Weighted cluster bounds for the Kondo lattice model on the Lieb lattice at n = 1

Spin-½ electrons move on an infinite two-dimensional lattice with sites A, B and C in each cell. Each site i also has a localized spin ½, labelled i′. Each cell's bonds, with the far end's cell offset in brackets, are A–B, A–C, B–A(1,0), C–A(0,1). Coordination numbers are 4 for A, and 2 for B and C.

  H = −Σ_bonds t T_ij + Σ_sites J_K S_i·S_i′,

with T_ij = Σ_σ (c†_iσ c_jσ + h.c.) and S_i the spin at i. Here t = 1 and J_K = 4. There is n = 1 electron per site, and e is the ground-state energy per site. How well do clusters of 2 to 5 sites, and stars, bound e from below?

Bounds are rounded outwards (lower ones down, upper ones up), and levels are rounded down unless marked “about”. Unless stated otherwise, gaps and percentages come from the printed numbers.

Single bonds. Sharing each site's terms equally among its bonds writes H as a sum of two-site operators h.
  4 per cell (1 = A, 2 = B): h = −T_12 + S_1·S_1′ + 2 S_2·S_2′. With N = 0 to 4 electrons the lowest levels are 0, −2.0347, −2.7711, −2.0347 and 0.
The minima add, so e ≥ 4 × (−2.7711)/3 = −3.6948.

Stars. Give each site its own terms and half of each of its bonds. Its neighbours then enter through a single orbital 2, with hopping ½√(Σt²).
  A: Σt² = 4 × 1², so h = −T_12 + 4 S_1·S_1′, with lowest levels 0, −1.5 − 0.5√13 ≥ −3.3028, −0.5 − 0.5√33 ≥ −3.3723, −1.5 − 0.5√13 ≥ −3.3028 and 0 for N = 0 to 4.
  B and C: Σt² = 2 × 1², so h = −√0.5 T_12 + 4 S_1·S_1′, with lowest levels 0, −1.5 − 0.5√11 ≥ −3.1584, −3.1775, −1.5 − 0.5√11 ≥ −3.1584 and 0 for N = 0 to 4.
So e ≥ [−3.3723 + 2 × (−3.1775)]/3 ≥ −3.2425.

Upper bounds come from trial states. Uncorrelated sites, filled at random so as to minimize just the on-site terms, have energy −3. A Fermi sea among frozen local spins (hardly any net spin) gives e ≤ −1.7896. Separate strips holding 7/8 of the bonds, in matrix-product states of bond dimension 120, give e ≤ −3.1981. A gap is the distance from a lower bound to −3.1981, relative to the energy −3 + 3.1981 = 0.1981 gained over the uncorrelated sites.

Anderson's clusters. Averaging a ground state over the lattice's symmetries keeps its energy and gives equivalent terms equal means. The equivalent sites are B ~ C. So if a cluster operator h has the same total coefficient, for each type of term, as one cell of H, then 3e = ⟨h⟩, which is at least the lowest level λ of h over all sectors of particle number and Sᶻ. Particle–hole symmetry makes a chemical potential unnecessary. A cluster's means refer to the lowest state of h, or to a mixture if there are several. The table gives the lower bound on e when each total is shared equally, and when the shares are optimized. Sites are named by position, so B10 is site B of cell (1,0).
row | sites | shape | bonds | largest sector | equal weights | optimized | gap | seconds
(a) | A00 B00 C00 | path | 2 | 56 | −3.4813 | −3.4813 | 143% | <0.1
(b) | A00 B00 A10 | path | 2 | 56 | −3.3821 | −3.3821 | 93% | <0.1
(c) | B01 C10 A11 B11 | star | 3 | 346 | −3.3745 | −3.3745 | 89% | <0.1
(d) | A00 B00 C00 A01 | path | 3 | 346 | −3.4216 | −3.3145 | 59% | 0.3
(e) | B01 C10 A11 B11 C11 | star | 4 | 2252 | −3.3080 | −3.3080 | 55% | 0.3
With equal weights (d) loses to some smaller cluster. No row reaches the star bound.

Number the sites as listed, from 1. Row (d) has bonds 12 13 34. In its certificate, h is the sum over rows of the coefficient times the average of the operators.
operators | equal share | mean at equal shares (uncertified) | optimized coefficient, rounded
T_ij, total −4:
  T_12 | 1/3 | 0.66 | −0.66
  T_13 | 1/3 | 0.63 | −2
  T_34 | 1/3 | 0.67 | −1.34
S_i·S_i′ on A, total 4:
  S_1·S_1′ | 1/2 | −0.60 | 3.95
  S_4·S_4′ | 1/2 | −0.67 | 0.05
S_i·S_i′ on B and C, total 8:
  S_2·S_2′ | 1/2 | −0.67 | 0.01
  S_3·S_3′ | 1/2 | −0.60 | 7.99
With 0, 1, 2, … electrons the lowest levels are about 0.00, −6.90, −9.85, −9.920, −9.943, −9.920, −9.85, −6.90, 0.00. The proved minimum gives e ≥ −9.9435/3 = −3.3145. Equal weights let ⟨S_3·S_3′⟩ exceed ⟨S_2·S_2′⟩ by 0.07, and the optimum brings both to about −0.66.

Reweighting (d) gains 0.1071, or 48% of its gap at equal weights. By the unrounded bounds of separate runs, reweighting only S_i·S_i′ gives 50% of that gain and only T_ij gives under 1%.

The gap 0.1164 of (d) splits among the terms of H by the difference of their uncertified means:
term | coefficient per site | mean in the bound | in the best trial state | part of the gap
T_ij | −4/3 | 0.4974 | 0.3009 | 0.262
S_i·S_i′ on A | 4/3 | −0.6625 | −0.6745 | −0.016
S_i·S_i′ on B and C | 8/3 | −0.6630 | −0.7116 | −0.130

Result: −3.2425 ≤ e ≤ −3.1981, a gap of 22%. The lower bound comes from the stars, as worked above.